Extended Bose–Hubbard model on the zigzag chain at fixed chemical potential: moment bootstrap

Each site of the infinite zigzag chain (short bonds join i to i + 1, and long bonds i to i + 2) holds any number of bosons, n = b†b. A site has 2 short bonds and 2 long bonds.
H = −Σ_short (b_i†b_j + h.c.) − ½ Σ_long (b_i†b_j + h.c.) + (3/2) Σ_short n_i n_j + ¾ Σ_long n_i n_j + 4 Σ n_i(n_i − 1) − 5 Σ n_i.
Bound e, the lowest energy per site over all particle numbers.

Bounds and proved ranges are rounded outwards (lower ends down, upper ends up). Gaps come from the rounded bounds.

For a first lower bound, dropping (b_i − b_j)†(b_i − b_j) ≥ 0 and n_i n_j ≥ 0 from every bond leaves 4n(n − 1) − 8n on each site. For n = 0, 1, 2, … this convex function starts 0, −8, −8, 0, so e ≥ −8.

Trial states give the upper bounds −3.643 from a mean-field product with ⟨n⟩ = 0.85 and |⟨b⟩| = 0.78; −3.823 from a product of clusters of 4 sites; −3.890, −3.948, −3.954 and −3.956 from matrix-product states of bond dimension 2, 4, 8 and 12.

The bootstrap works with the moments of a large periodic lattice's ground state, which stays a ground state when averaged over the space group, complex conjugation and the global phase. Let 1 be a neighbour of site 0 across a short bond and 2 be a neighbour across a long bond, and average over the choices. Then
e = −5⟨n⟩ + 4⟨b†²b²⟩ − 2⟨b₀†b₁⟩ − ⟨b₀†b₂⟩ + (3/2)⟨n₀n₁⟩ + ¾⟨n₀n₂⟩.
Minimizing this under constraints that the ground state obeys gives a lower bound. For any operators O, the matrix ⟨O†O′⟩ is positive (positivity), and ⟨[H, O]⟩ = 0 (stationarity). As no O can lower the energy, the matrix G(O, O′) = ½⟨O†[H, O′] + O′†[H, O]⟩ is positive too (stability). For example,
G(b, b) = 5⟨n⟩ − 8⟨b†²b²⟩ + 2⟨b₀†b₁⟩ + ⟨b₀†b₂⟩ − 3⟨n₀n₁⟩ − (3/2)⟨n₀n₂⟩
G(b†, b†) = −5 + (31/2)⟨n⟩ + 8⟨b†²b²⟩ − 2⟨b₀†b₁⟩ − ⟨b₀†b₂⟩ + 3⟨n₀n₁⟩ + (3/2)⟨n₀n₂⟩
G(n, n) = 2⟨b₀†b₁⟩ + ⟨b₀†b₂⟩
G(b², b²) = 2⟨b†²b²⟩ − 16⟨b†³b³⟩ + 4⟨b₀†²b₀b₁⟩ + 2⟨b₀†²b₀b₂⟩ − 6⟨b₀†²b₁†b₀²b₁⟩ − 3⟨b₀†²b₂†b₀²b₂⟩
G(b†b², b†b²) = −3⟨b†²b²⟩ − 19⟨b†³b³⟩ − 8⟨b†⁴b⁴⟩ + 4⟨b₀†²b₀b₁⟩ + 2⟨b₀†²b₀b₂⟩ − 3⟨b₀†²b₁†b₀²b₁⟩ − (3/2)⟨b₀†²b₂†b₀²b₂⟩ + 2⟨b₀†³b₀²b₁⟩ + ⟨b₀†³b₀²b₂⟩ − 3⟨b₀†³b₁†b₀³b₁⟩ − (3/2)⟨b₀†³b₂†b₀³b₂⟩
G(b†², b†²) = −4 + 106⟨n⟩ + 94⟨b†²b²⟩ + 16⟨b†³b³⟩ − 8⟨b₀†b₁⟩ − 4⟨b₀†b₂⟩ + 24⟨n₀n₁⟩ + 12⟨n₀n₂⟩ − 4⟨b₀†²b₀b₁⟩ − 2⟨b₀†²b₀b₂⟩ + 6⟨b₀†²b₁†b₀²b₁⟩ + 3⟨b₀†²b₂†b₀²b₂⟩
G(b, b†b²) = −3⟨b†²b²⟩ − 8⟨b†³b³⟩ + 2⟨b₀†²b₀b₁⟩ + ⟨b₀†²b₀b₂⟩ − 3⟨b₀†²b₁†b₀²b₁⟩ − (3/2)⟨b₀†²b₂†b₀²b₂⟩

The first rung is positivity for the operators 1, b₀², b₀³, and b, b† and n on site 0 and its 4 neighbours. Later rungs add stationarity and stability, which grow with the moments in use, and these groups of operators with their adjoints (not counting any that the first rung has):
hops (8 operators): b_i†b_j, n_j on bonds at site 0
far (48 operators): b within seven steps
two-step (20 operators): b_i†b_k for two-step paths that contain site 0, other than the hops
cubics (42 operators): b_i, n_i b_i, n_i b_j, b_i†b_j² on the hops' bonds
pairs (17 operators): b_i², b_i b_j there
quartics (25 operators): b_i†²b_i², b_i†²b_i b_j, n_i n_j there
integers: ⟨O†(n₀ − m)(n₀ − m − 1)O′⟩ is positive, for m = 0…3 and O of degree 2 or less
Each dual certificate is checked in interval arithmetic. Its residual is controlled by a priori bounds ⟨b†ᵏbᵏ⟩ ≤ 2.0, 2.0, 1.4, 0.99, … for k = 1, 2, …, which follow from G(bᵏ, bᵏ) ≥ 0.

Each row keeps the earlier constraints. Where there was a choice, the first column shows the gap that each candidate would leave, and the best was taken. Gaps to −3.956 are relative to the size of the best trial state's hopping energy, which is 2.01.
gap if added | added | moments | largest matrix | e ≥ | gap | seconds (other candidates excluded)
– | first rung | 11 | 6 | −5.751 | 89% | 0.04
– | stationarity and stability | 29 | 6 | −5.751 | 89% | 0.04
hops 20%, far 89%, two-step 26%, cubics 19%, pairs 89%, quartics 89%, integers 87% | cubics | 100 | 26 | −4.345 | 19% | 0.1
hops 12%, far 18%, two-step 12%, pairs 16%, quartics 13%, integers 19% | two-step | 177 | 26 | −4.197 | 12% | 0.1
hops 10%, far 11%, pairs 10%, quartics 8.6%, integers 12% | quartics | 758 | 51 | −4.128 | 8.6% | 1
hops 6.6%, far 7.0%, pairs 7.8%, integers 7.7% | hops | 773 | 59 | −4.088 | 6.6% | 2
far 5.2%, pairs 6.1%, integers 5.9% | far | 2002 | 59 | −4.060 | 5.2% | 12
pairs 4.5%, integers 4.4% | integers | 2018 | 59 | −4.045 | 4.4% | 16
– | pairs | 2019 | 59 | −4.043 | 4.3% | 17
The last rung has 165 stationarity equations. Its gap is 9.5% without stability, 6.5% without quartics, 6.3% without cubics, 6.0% without hops, 5.9% without far, 5.8% without two-step, 4.5% without integers, 4.5% without stationarity and 4.4% without pairs.

Some optimal moments of the first and last rungs follow. They are uncertified, and quantities at an optimum use their unrounded values. Extremizing a moment on the last rung, with the energy held below the best trial state's, proves a range for it. A dash marks a first-rung moment that isn't in e, or a range that wasn't calculated.
moment | first rung | last rung | proved range
⟨n⟩ | 1.00 | 0.87 | 0.77 to 0.97
⟨b†²b²⟩ | 0.00 | 0.21 | 0.13 to 0.31
⟨b₀†b₁⟩ | 1.00 | 0.70 | 0.60 to 0.78
⟨b₀†b₂⟩ | 1.000 | 0.626 | –
⟨n₀n₁⟩ | 1.000 | 0.664 | –
⟨b†³b³⟩ | – | 0.017 | –
At the last optimum, G(b, b†b²)² ≤ G(b, b) G(b†b², b†b²) reads 0.284² ≤ 1.69 × 0.594. The density is strictly between 0 and 1, which excludes a Mott insulator of integer filling. In all, −4.043 ≤ e ≤ −3.956. Fitted to the last rung's moments, the operator A ≈ b₀ + 1.34n₀b₀ − 0.71 Σ_short b_j + 0.11 Σ_long b_j − 0.016n₀ Σ_short b_j − 0.026n₀ Σ_long b_j − 0.57 Σ_short n_j b_j + 0.19 Σ_long n_j b_j has ⟨A†A⟩ = 0.0045 before rounding, against 0.87 for its first term alone, so its square is a nearly tight constraint.

With stationarity, stability, cubics, two-step and quartics added, at other chemical potentials:
coefficient of Σ n | e ≥ | trial state's e | ⟨n⟩
−1 | −1.290 | −1.191 | 0.39 to 0.64
−3 | −2.54 | −2.39 | 0.57 to 0.84
−7 | −6.03 | −5.85 | 0.88 to 1.17
−9 | −8.25 | −8.05 | 1.04 to 1.33